Temple and Lehmann bounds for the soft-core Coulomb potential in the p wave

In the continuum in three dimensions, H = −½∇² + V(r) in atomic units, with V(r) = −1/√(r² + 0.25). Bound the lowest level E with ℓ = 1, using N-term polynomials in r times r² e^(−0.5r) or in r² times r² e^(−0.04r²) as reduced radial functions. Errors are relative to the binding energy.

Bounds are rounded outwards (lower ones down, upper ones up), and Temple's parameter ρ is rounded down. Errors and the gap come from the printed numbers.

Temple's bound, E ≥ ⟨H⟩ − σ²/(ρ − ⟨H⟩) with σ² = ⟨H²⟩ − ⟨H⟩², follows from (H − E)(H − ρ) ≥ 0. It needs a ρ above ⟨H⟩ and no higher than the rest of this sector's spectrum. Interval arithmetic shows V ≥ −0.00039 − 0.995/r. That Coulomb potential, a constant plus ½[−b/r] with b = 1.99, adds ½[−b²/(2n + 4)²] to that constant for n nodes. It therefore has its second level at −0.00039 + ½[−(1.99/6)²] ≈ −0.05539, so take ρ = −0.056. For reference, node counting gives −0.12088665 < E < −0.12088664. The tables give the N-term Ritz upper bound, that state's variance and Temple bound, and Lehmann's lower bound. Brackets give errors from the middle of the node count's interval.

For u = r² e^(−0.5r), Hu/u = 1/r − 0.125 − 1/√(0.25 + r²). ⟨1/r⟩ = 1/4 = 0.25 and ⟨1/√(0.25 + r²)⟩ ≈ 0.245514, so ⟨H⟩ ≈ −0.120514. The square is 1/r² − 0.25/r + 0.015625 − 2/(r√(0.25 + r²)) + 0.25/√(0.25 + r²) + 1/(0.25 + r²), so ⟨H²⟩ ≈ 0.083333333 − 0.062500000 + 0.015625000 − 0.160253843 + 0.061378507 + 0.077398577 ≈ 0.01498157 and σ² ≈ 0.0004579. Temple subtracts 0.0004579/0.06451 ≈ 0.007098.
With u normalized and ru added, the matrices of 1, H and H² are S ≈ [[1, 5], [5, 30]], H ≈ [[−0.120514, −0.615166], [−0.615166, −3.21958]] and G ≈ [[0.0149816, 0.0718038], [0.0718038, 0.411686]]. From the unrounded entries, Ritz's equation is λ² + 0.13666745λ + 0.0019149814 ≈ 0. Lehmann's bound, the best Temple bound in the span, is the root below ρ of det(G − ρH − λ(H − ρS)), here λ² − 0.19696687λ − 0.039165305 ≈ 0.
N | Ritz | its σ² | its Temple bound | Lehmann
1 | −0.12051 (0.31%) | 0.000458 | −0.1277 (5.6%) | −0.1277 (5.6%)
2 | −0.120817 (0.058%) | 0.000232 | −0.1244 (2.9%) | −0.1226 (1.4%)
3 | −0.120851 (0.029%) | 0.000163 | −0.1234 (2.1%) | −0.1224 (1.3%)
4 | −0.120868 (0.015%) | 0.000113 | −0.1227 (1.5%) | −0.12156 (0.56%)
6 | −0.1208805 (0.0051%) | 0.0000543 | −0.12172 (0.69%) | −0.12125 (0.30%)
8 | −0.1208844 (0.0019%) | 0.0000255 | −0.12128 (0.33%) | −0.12105 (0.14%)
At N = 8 (1.3 s), the Ritz state's innermost 1% of probability carries 97% of σ², and its outermost 1% carries under 1%. The node count's ρ = −0.0544 would take Lehmann's bound to −0.120957 (0.058%).

For u = r² e^(−0.04r²), Hu/u = 0.2 − 0.0032r² − 1/√(0.25 + r²). ⟨r²⟩ = 125/4 = 31.25 and ⟨1/√(0.25 + r²)⟩ ≈ 0.210757, so ⟨H⟩ ≈ −0.110757. The square is 0.04 − 0.00128r² + 0.00001024r⁴ − 0.4/√(0.25 + r²) + 0.0064r²/√(0.25 + r²) + 1/(0.25 + r²), so ⟨H²⟩ ≈ 0.040000 − 0.040000 + 0.014000 − 0.084303 + 0.033875 + 0.051659 ≈ 0.015231 and σ² ≈ 0.002964. Temple subtracts 0.002964/0.05476 ≈ 0.05413.
Adding r²u gives S ≈ [[1, 31.25], [31.25, 1367.19]], H ≈ [[−0.110757, −3.41801], [−3.41801, −108.967]] and G ≈ [[0.0152314, 0.436678], [0.436678, 14.8519]]. From the unrounded entries, Ritz's equation is λ² + 0.119726λ + 0.000988554 ≈ 0. Lehmann's is λ² + 0.0461667λ − 0.0186971 ≈ 0.
N | Ritz | its σ² | its Temple bound | Lehmann
1 | −0.110 (9.0%) | 0.00296 | −0.165 (36%) | −0.165 (36%)
2 | −0.110 (9.0%) | 0.00303 | −0.167 (38%) | −0.162 (34%)
3 | −0.1174 (2.9%) | 0.00208 | −0.152 (26%) | −0.140 (16%)
4 | −0.1177 (2.6%) | 0.00205 | −0.151 (25%) | −0.140 (16%)
6 | −0.1194 (1.2%) | 0.00151 | −0.144 (19%) | −0.133 (10%)
8 | −0.12012 (0.63%) | 0.00114 | −0.138 (14%) | −0.1285 (6.3%)
At N = 8 (1.1 s), the Ritz state's innermost 1% of probability carries 63% of σ², and its outermost 1% carries 3%.

With ρ = −0.056, the tables give at best −0.12105 ≤ E ≤ −0.1208844, a gap of 0.14%.